16 strictly correlated electrons in a Gaussian cloud with a dome-shaped core

In continuous three-dimensional space, 16 electrons have a density ρ that is the sum of a part ∝ (1 − r²/4)² for r < 2, holding 0.5, and a part ∝ exp(−r²/9), holding 15.5. Pairs at distance d repel with w = 1/d. V is the least mean repulsion of any plan, a joint distribution of the 16 positions with density ρ.

Bounds on V and on integrals are rounded outwards (lower ones down, upper ones up), and percentages come from the printed numbers unless stated otherwise. The tangent's constant term is rounded down.

For a closed-form bound, project each position stereographically to a unit vector X in four dimensions, with r = 2.8 on the equator. Then 1/d = cc′/|X − X′| for c² = 5.6/(7.84 + r²). By its tangent in |X − X′|² near 1.45², 1/|X − X′| is at least 0.7064 + 0.328 X·X′. The pair sums are squares of Σc and ΣcX less self-terms, and a mean square is at least the squared mean. With ∫ρc ≥ 9.016, ∫ρc² ≤ 5.349 and |∫ρcX| ≥ 0.27, this gives V ≥ ½[0.7064(9.016² − 5.349) + 0.328(0.27² − 5.349)] ≥ 25.9.

Upper bounds. The mean number N(r) within r is 1, 2, … at r = 1.21, 1.62, 1.95, 2.24, 2.49, 2.74, 2.97, 3.20, 3.44, 3.69, 3.96, 4.26, 4.61, 5.05, 5.71. Cut ρ into 1600 thin shells of equal weight, deal them into 100 equally likely configurations, optimize each one's angles and rotate it at random. Placing electrons at N(r) = t, 1 + t, 2 + t, … for 0 < t < 1 gives V ≤ 27.876, the zigzag t, 2 − t, 2 + t, 4 − t, 4 + t, … gives 27.843, and annealing the deal gives 27.834 (7 s).

Lower bounds. Suppose w ≥ g = u(r) + u(r′) + Σ_{l≤L} K_l(r, r′) P_l(cos θ) at all radii and mutual angles θ, where each kernel K_l is positive semidefinite. Summed over all pairs and self-pairs, its term is a sum of squared multipole moments, which average at least those of ρ (zero for l > 0). So V ≥ 15∫ρu + ½∬ρρK₀ − ½Σ∫ρK_l(r, r). A semidefinite program finds g in 20 radial splines, and interval arithmetic checks it everywhere, lowering it slightly where needed. Gaps to the best plan are relative to its repulsion:
L | unknowns | V ≥ | gap | time | g at r = r′ = 3.2
0 | 210 | 20.085 | 28% | 3 s | 0.156
1 | 420 | 26.097 | 6.2% | 7 s | 0.220 + 0.097 cos θ
2 | 630 | 27.280 | 2.0% | 8 s | 0.241 + 0.128 cos θ + 0.044 P₂
3 | 840 | 27.738 | 0.34% | 9 s | 0.254 + 0.153 cos θ + 0.073 P₂ + 0.026 P₃
4 | 1050 | 27.802 | 0.11% | 9 s | 0.260 + 0.164 cos θ + 0.087 P₂ + 0.037 P₃ + 0.010 P₄
6 | 1470 | no gain | 0.11% | 13 s | 0.260 + 0.164 cos θ + 0.088 P₂ + 0.037 P₃ + 0.010 P₄
Terms of g under 0.0005 in size are left out.

So 27.802 ≤ V ≤ 27.834. What follows is uncertified. In the best plan, multipole fluctuations account for 2% of the unrounded gap (l = 0), 7% (l = 1), 11% (l = 2), 8% (l = 3) and 5% (l = 4). The rest is any other l, w − g on the plan's pairs, and discretization.

The bound's derivative approximates the Kantorovich potential v = δV/δρ; a trap −v would balance the repulsion. The last three columns are averages over the best plan, for an electron at r and for the count within r:
r | N(r) | ρ | v − v(7) | r² × outward force | distance to nearest neighbour | count's variance
0.67 | 0.20 | 0.15 | 3.12 | 0.14 | 2.3 | 0.2
1 | 0.60 | 0.13 | 3.00 | 0.44 | 2.1 | 0.2
1.7 | 2.24 | 0.080 | 2.62 | 1.76 | 2.3 | 1.2
2.2 | 3.86 | 0.060 | 2.30 | 3.19 | 2.4 | 0.1
2.6 | 5.43 | 0.049 | 2.04 | 4.54 | 2.5 | 1.3
3 | 7.13 | 0.038 | 1.78 | 5.85 | 2.7 | 1.4
3.4 | 8.82 | 0.029 | 1.52 | 7.10 | 2.8 | 1.8
3.8 | 10.41 | 0.021 | 1.29 | 8.22 | 3.1 | 0.7
4.3 | 12.13 | 0.013 | 1.02 | 9.43 | 3.3 | 2.3
4.9 | 13.69 | 0.0072 | 0.730 | 10.63 | 3.7 | 0.3
6.1 | 15.37 | 0.0017 | 0.268 | 12.29 | 4.5 | 0.5
7 | 15.81 | 0.00045 | 0 | 13.00 | 5.1 | 0.2

How closely the rounded series for g follow w at r = r′ = 3.2 (rounded and not yet lowered, they can slightly exceed it):
θ | w | L = 1 | L = 2 | L = 4 | L = 6
15° | 1.197 | 0.314 | 0.404 | 0.533 | 0.534
30° | 0.604 | 0.304 | 0.379 | 0.469 | 0.469
45° | 0.408 | 0.289 | 0.343 | 0.387 | 0.387
60° | 0.312 | 0.269 | 0.300 | 0.312 | 0.312
75° | 0.257 | 0.245 | 0.257 | 0.256 | 0.256
90° | 0.221 | 0.220 | 0.219 | 0.220 | 0.220
105° | 0.197 | 0.195 | 0.190 | 0.197 | 0.197
120° | 0.180 | 0.172 | 0.172 | 0.180 | 0.180
150° | 0.162 | 0.136 | 0.158 | 0.161 | 0.161
180° | 0.156 | 0.123 | 0.157 | 0.156 | 0.157

Each program's dual is a relaxed pair distribution. In any plan 16 + 2⟨Σ_{i<j} P_l(cos θ)⟩ is a mean square, but these distributions need to keep it nonnegative only for l ≤ L:
l | L = 1 | L = 2 | L = 4 | L = 6 | plan
1 | 0.2 | 0.05 | 0.1 | 0.1 | 0.1
2 | −99 | 1.6 | 0.3 | 0.3 | 0.6
3 | 37 | −93 | 4 | 4 | 4
4 | 97 | 101 | 4 | 4 | 2.8
5 | −10 | 6 | 1.5 | 4 | 3
6 | −43 | 73 | 70 | 68 | 60